The anatomy of a DQG certificate for H₂AlNH with Al–H2 at 1.9 Å, (9e, 9o)

The model geometry is planar C2v, with these bond lengths in Å: Al–N 1.75; N–H1 1.01; Al–H2, Al–H3 1.59. Angles: Al–N–H1 180°, H2–Al–N 117°. From there Al–H2 is set to 1.9 Å, the pieces moving rigidly. H is the Coulomb Hamiltonian of 9 electrons in the 9 natural orbitals of a ²A′ CASSCF/def2-SVP solution, with 7 inner orbitals (6 a′, 1 a″) kept full. This finite model is defined by its integrals in double precision, and its lower bounds say nothing about the continuum.

Orbitals (Cs labels; main atomic weights; outer means beyond the valence shells):
1 (a′): σ(Al–N, Al–H3); Al 3s 31%, N 2p 28%, N 2s 21%
2 (a′): σ(Al–N, Al–H3); H3 1s 38%, Al 3p 25%, N 2p 15%
3 (a″): π(Al–N); N 2p 86%, Al 3p 12%
4 (a′): σ(Al–H2); H2 1s 53%, Al 3p 33%
5 (a′): N 2p
6 (a′): σ*(Al–H2); Al 3s 43%, H2 1s 34%
7 (a″): partly outer N p
8 (a′): σ*(Al–H); Al 3p 48%, H3 1s 20%
9 (a′): σ*(Al–N, Al–H3); Al 3p 51%, H3 1s 11%, non-valence 24%

The determinant Φ with occupations |222210000⟩ and unpaired spins up lies at −297.9269 hartree. E is H's lowest doublet eigenvalue, in millihartree (mEh) from there, and −E will be called the correlation energy. Which spin and symmetry blocks of the D, Q and G conditions carry the lower bound, and which squares hold its slack?

Energy bounds are rounded outwards (lower ones down, upper ones up). The gaps and percentages that follow come from the printed numbers, except the channels' shares in Φ and Ψ, which are rounded to add up to 100%.

⟨H⟩ is linear in the one- and two-electron density matrices (the moments), so its minimum under conditions that every state obeys is a lower bound, here certified in interval arithmetic. The minimizing moments are called the optimum. With annihilators a, occupations n = a†a and their total N, ⟨B†B⟩ ≥ 0 for any linear combination B of monomials aa (D), a†a† (Q) or a†a (G). For aaa (T1) or a†aa (T2), the three-electron terms cancel in ⟨B†B + BB†⟩ ≥ 0. T2′ is ⟨B†B + CC†⟩ ≥ 0, where C is of type a†aa and B adds single annihilators to it. The moments are averaged over the doublet (Φ's and Ψ's below, too), and obey the sum rules ⟨S²⟩ = 3/4 and ⟨X(N − 9)⟩ = 0 for X = 1 or a†a. So the 9 electrons form 12 singlet and 24 triplet pairs, as do the 9 holes. The singlet operators are P(p,q) = (a_p↑a_q↓ + a_q↑a_p↓)/√2, P(p,p) = a_p↑a_p↓ and C(p,q) = (a†_p↑a_q↑ + a†_p↓a_q↓)/√2, and the triplets are represented by R(p,q) = a_p↑a_q↑ and M(p,q) = a†_p↑a_q↓. Each condition thus splits into a singlet and a triplet channel, which are matrices with a row for each operator.

Full CI (4,508 ²A′ functions) gives a state Ψ with the leading weights |222210000⟩ 0.943, |222012000⟩ 0.014, |220210200⟩ 0.0076, |222011010⟩ 0.0024, |121210101⟩ 0.0023, |211210101⟩ 0.0019 and occupations 1.983, 1.977, 1.972, 1.957, 1.000, 0.048, 0.028, 0.020, 0.015. Ψ proves E ≤ −79.259 and is numerically exact, so a lower bound's gap to that is its own slack. DQG gives E ≥ −94.61 in 2.0 s, a gap of 15.351 mEh, or 19% of the correlation energy.

The multipliers found write H − L = Σ w B†B, with L the bound and w ≥ 0 in mEh, up to the sum rules and the spin average. So in Φ the squares add up to −L = 94.61 mEh. These are the largest, with the leading terms of each normalized B (all such details are uncertified).
block | terms of B that annihilate Φ | its other terms | w | ⟨B†B⟩ in Φ | product
G singlet A′ | 0.45 C(3,7) − 0.33 C(1,9) − 0.27 C(2,9) + … | −0.25 C(4,4) + 0.20 C(5,5) + 0.18 C(3,3) + 0.10 C(7,3) − 0.09 C(2,2) + … | 1595 | 0.021 | 33.5
G triplet A′ | 0.52 M(1,9) − 0.48 M(3,7) + 0.44 M(2,9) + … | 0.07 M(5,5) + 0.07 M(7,3) − 0.04 M(9,1) − 0.03 M(8,1) − 0.03 M(9,2) + … | 631 | 0.014 | 8.83
G triplet A′ | 0.75 M(4,6) + 0.39 M(4,8) − 0.26 M(6,8) + … | −0.13 M(6,4) + 0.04 M(6,5) − 0.04 M(5,4) − 0.03 M(8,4) + 0.02 M(8,1) + … | 376 | 0.019 | 7.14
G singlet A′ | 0.42 C(1,9) + 0.38 C(2,9) + 0.33 C(1,8) + … | −0.15 C(4,4) − 0.11 C(2,2) + 0.11 C(1,1) + 0.11 C(3,3) + 0.09 C(5,5) + … | 603 | 0.010 | 6.03
That is 59% of the sum.

In Ψ they add up to the gap, and the bound would be exact if every B annihilated Ψ. These are the largest there.
block | terms of B that annihilate Φ | its other terms | w | ⟨B†B⟩ in Ψ | product
G singlet A′ | 0.45 C(3,7) − 0.33 C(1,9) − 0.27 C(2,9) + … | −0.25 C(4,4) + 0.20 C(5,5) + 0.18 C(3,3) + 0.10 C(7,3) − 0.09 C(2,2) + … | 1595 | 0.0010 | 1.60
G triplet A′ | 0.52 M(1,9) − 0.48 M(3,7) + 0.44 M(2,9) + … | 0.07 M(5,5) + 0.07 M(7,3) − 0.04 M(9,1) − 0.03 M(8,1) − 0.03 M(9,2) + … | 631 | 0.0014 | 0.883
G singlet A′ | 0.54 C(1,5) − 0.36 C(2,8) + 0.35 C(2,5) + … | 0.11 C(5,5) − 0.09 C(1,1) + 0.08 C(3,3) − 0.04 C(8,2) − 0.04 C(8,5) + … | 213 | 0.0034 | 0.724
G singlet A′ | 0.49 C(5,9) + 0.43 C(5,8) + 0.38 C(1,8) + … | −0.06 C(5,2) + 0.06 C(2,2) − 0.05 C(5,1) − 0.04 C(4,4) − 0.04 C(5,5) + … | 127 | 0.0054 | 0.686
That is 25% of the sum.

Each channel's share of those two sums, over all its squares before rounding, and the bound without it:
channel | rows | in Φ | in Ψ | E ≥ without it | factor on the gap
D singlet | 45 | 10% | 8% | −98.81 | ×1.27
D triplet | 36 | < 1% | 12% | −101.0 | ×1.42
Q singlet | 45 | 12% | 10% | −117.9 | ×2.52
Q triplet | 36 | < 1% | < 1% | −94.62 | ×1.00
G singlet | 81 | 53% | 51% | −704 | ×40.7
G triplet | 81 | 25% | 19% | −106.5 | ×1.77

Without the G singlet, the optimum violates G, for example on orbitals 7 [partly outer N p] and 9 [σ*(Al–N, Al–H3)]. Take B₁ = a†₇↑a₉↑ and B₂ = a†₇↓a₉↓.
rounded mean of | Ψ | optimum
B₁†B₁ = (1−n₇↑)n₉↑ = n₉↑ − n₇↑n₉↑ | 0.007 | −0.029
B₂†B₂ = (1−n₇↓)n₉↓ = n₉↓ − n₇↓n₉↓ | 0.007 | −0.029
B₁†B₂ = a†₉↑a₇↑a†₇↓a₉↓ = −a†₇↓a†₉↑a₉↓a₇↑ | 0.001 | −0.094
The last column's −0.029 for B₁ is already impossible, and the cross term makes it worse. For B = B₁ + B₂, ⟨B†B⟩ = −0.029 − 0.029 − 2×0.094 = −0.246, against 0.016 in Ψ.

Without the Q singlet, the optimum violates Q, for example on orbital 5 [N 2p]. For B = a†₅↑a†₅↓, B†B = (1−n₅↑)(1−n₅↓) = 1 − n₅↑ − n₅↓ + n₅↑n₅↓ has the mean 0.003 in Ψ, but −0.103 in that optimum.

Without the G triplet, the optimum violates G, for example on orbitals 3 [π(Al–N)] and 7 [partly outer N p]. Take B₁ = a†₇↑a₃↓ and B₂ = a†₃↑a₇↓.
rounded mean of | Ψ | optimum
B₁†B₁ = n₃↓(1−n₇↑) = n₃↓ − n₃↓n₇↑ | 0.981 | 0.958
B₂†B₂ = (1−n₃↑)n₇↓ = n₇↓ − n₃↑n₇↓ | 0.009 | 0.006
B₁†B₂ = a†₃↓a₇↑a†₃↑a₇↓ = −a†₃↑a†₃↓a₇↓a₇↑ | 0.089 | 0.126
In the last column the cross term's size exceeds the Cauchy–Schwarz limit √(0.958×0.006) = 0.076. For B = B₁ − 6B₂, ⟨B†B⟩ = 0.958 + 36×0.006 − 12×0.126 = −0.338, against 0.237 in Ψ.

Without the D triplet, the optimum violates D, for example on orbitals 3 [π(Al–N)] and 7 [partly outer N p]. For B = a₇↑a₃↑, B†B = n₃↑n₇↑ has the mean 0.001 in Ψ, but −0.008 in that optimum.

Without the D singlet, the optimum violates D, for example on orbitals 5 [N 2p] and 8 [σ*(Al–H)]. Take B₁ = a₅↓a₅↑ and B₂ = a₈↓a₈↑.
rounded mean of | Ψ | optimum
B₁†B₁ = n₅↑n₅↓ | 0.003 | 0.053
B₂†B₂ = n₈↑n₈↓ | 0.003 | 0.008
B₁†B₂ = a†₅↑a†₅↓a₈↓a₈↑ | 0.000 | −0.037
In the last column the cross term's size exceeds the Cauchy–Schwarz limit √(0.053×0.008) = 0.021. For B = B₁ + 2B₂, ⟨B†B⟩ = 0.053 + 4×0.008 − 4×0.037 = −0.063, against 0.015 in Ψ.

Dropping a single symmetry block of G gives these lower bounds, and factors on the gap.
symmetry | rows | singlet | triplet
A′ | 53 | −672 (×38.6) | −106.2 (×1.75)
A″ | 28 | −100.5 (×1.38) | −95.04 (×1.03)

Adding three-index channels to DQG, one at a time:
added | rows | E ≥ | gap closed | seconds
T1 doublet | 240 | −86.81 | 51% | 3.9
T1 quartet | 84 | −92.18 | 16% | 2.2
T2′ doublet | 738 | −79.918 | 96% | 31
T2′ quartet | 324 | −88.05 | 43% | 4.3
all four | 1386 | −79.861 | 96% | 36